13 repelling beads joined by 22 springs

Classical beads a to m move in three dimensions. Each of the springs ab, ak, bc, bh, bm, cd, ch, cl, de, dl, dm, ef, fg, gh, gi, gm, hi, ij, il, jk, jl, jm has the energy r²/2, and each of the 78 pairs of beads adds 1/r, r being their distance. Springs can cross. Enclose the lowest energy E₀.

Bounds are rounded outwards (lower ones down, upper ones up), the best c down, and energies in other dimensions up. Unless stated otherwise, gaps come from the printed bounds, and shares of the gap are rounded so that they add up.

For any w > 0, 1/r ≥ m(w) − wr²/2 with m = (3/2)w^(1/3), and equality at w = 1/r³. Giving each pair a weight w leaves Σ m(w) plus a quadratic form in the positions, with the matrix Ω = L − L(w), where L is the springs' graph Laplacian and L(w) that of the weights. So Ω ⪰ 0 proves E₀ ≥ Σ m(w).

Equal weights. The degrees are 2, 4, 4, 4, 2, 2, 4, 4, 4, 4, 2, 4, 4, and det(λ − L) = λ(λ − 2)²(λ − 6)(λ² − 5λ + 3)(λ² − 9λ + 19)²(λ³ − 11λ² + 33λ − 26). Its lowest nonzero root, 0.6972, must cover the eigenvalue 13w of L(w), so w = 0.05363 (rounded down) and E₀ ≥ 44.12.

Paths. There are 22, 36, 16, 4 pairs at graph distances D = 1, 2, 3, 4. Try w = c/D³. By Cauchy–Schwarz a pair's r² is at most D times the sum of r² along a shortest path, so it loads each spring there by c/D², shared equally among such paths. The loads, divided by c, are
ab de fg jk: 1 + 4/4 + 4/9 + 2/16 = 2.5694
bm dm gm jm: 1 + 4/4 + 2/9 + 1/16 = 2.2847
bc bh cd dl gh gi ij jl: 1 + 3/4 + 2/9 + (1/2)/16 = 2.0035
ch cl hi il: 1 + 3/4 + 1/9 = 1.8611
ak ef: 1 + 2/4 + 2/9 = 1.7222
Loads up to 1 keep Ω ⪰ 0, so c ≈ 0.3892. The unrounded c gives m ≈ 1.0952, 0.5476, 0.3651, 0.2738 and E₀ ≥ 50.74. Testing Ω directly allows c = 0.498, for 55.08.

Free weights. E is convex in the Gram matrix of the beads, so its minimum in 12 dimensions is easy to find, and its unrounded distances give the best w, here rounded down.
pairs | D | r | w | m | r in 3D
ab de fg jk | 1 | 1.502 | 0.295 | 0.9985 | 1.50
ak ef | 1 | 1.218 | 0.553 | 1.2312 | 1.22–1.23
bc bh cd dl gh gi ij jl | 1 | 1.305 | 0.449 | 1.1486 | 1.20–1.29
bm dm gm jm | 1 | 1.406 | 0.359 | 1.0661 | 1.27–1.47
ch cl hi il | 1 | 1.246 | 0.516 | 1.2031 | 1.41–1.49
ac ah ce el fh fi ik kl | 2 | 2.612 | 0.056 | 0.5739 | 2.50–2.61
aj bk df eg | 2 | 2.105 | 0.107 | 0.7121 | 2.12–2.15
am em fm km | 2 | 2.453 | 0.0677 | 0.6113 | 2.37–2.68
bd bg dj gj | 2 | 2.221 | 0.0912 | 0.6752 | 2.38
bi bl cg cj dh di gl hj | 2 | 1.982 | 0.128 | 0.7560 | 2.01–2.13
bj dg | 2 | 1.787 | 0.175 | 0.8390 | 1.84–1.93
ci hl | 2 | 1.762 | 0.182 | 0.8501 | 2.05
cm hm im lm | 2 | 1.510 | 0.29 | 0.9929 | 1.05
ad ag be bf dk ej fj gk | 3 | 3.459 | 0.0241 | 0.4333 | 3.60–3.62
ai al cf ck eh ei fl hk | 3 | 2.888 | 0.0415 | 0.5193 | 2.82–2.94
ae af ek fk | 4 | 4.795 | 0.00907 | 0.3128 | 4.97
Ω has the diagonal 0.716, 1.679, 1.147, 1.679, 0.716, 0.716, 1.679, 1.147, 1.147, 1.679, 0.716, 1.147, 1.133, and exact elimination finds only the positive pivots 0.716, 0.985, 0.893, 1.39, 0.387, 0.309, 0.545, 0.170, 0.02, 0.07, 0.004, 0.005. So E₀ ≥ 59.57. Weights of 14 digits (0.01 s) give 59.60, and with the best of 150 descents in 3D,
59.60 ≤ E₀ ≤ 60.40.

Relative to the upper bound, the gap is 27% with equal weights, 16% with paths, 8.8% with the best c and 1.3% with free weights. The relaxed optimum spans 4 dimensions (numerically), with Σx² = 25.6, 3.89, 3.89, 2.28 along its principal axes. The trial has Σx² = 27.8, 4.83, 4.43. Of the gap, from unrounded values, 3.5% is the quadratic form Ω, and the tangents lose 96.5%, led by the rows of cm (61.2%), ch (14.9%) and ci (5.1%). The best energies found in 1D (80.43) and in 2D (62.93) obey the same bound.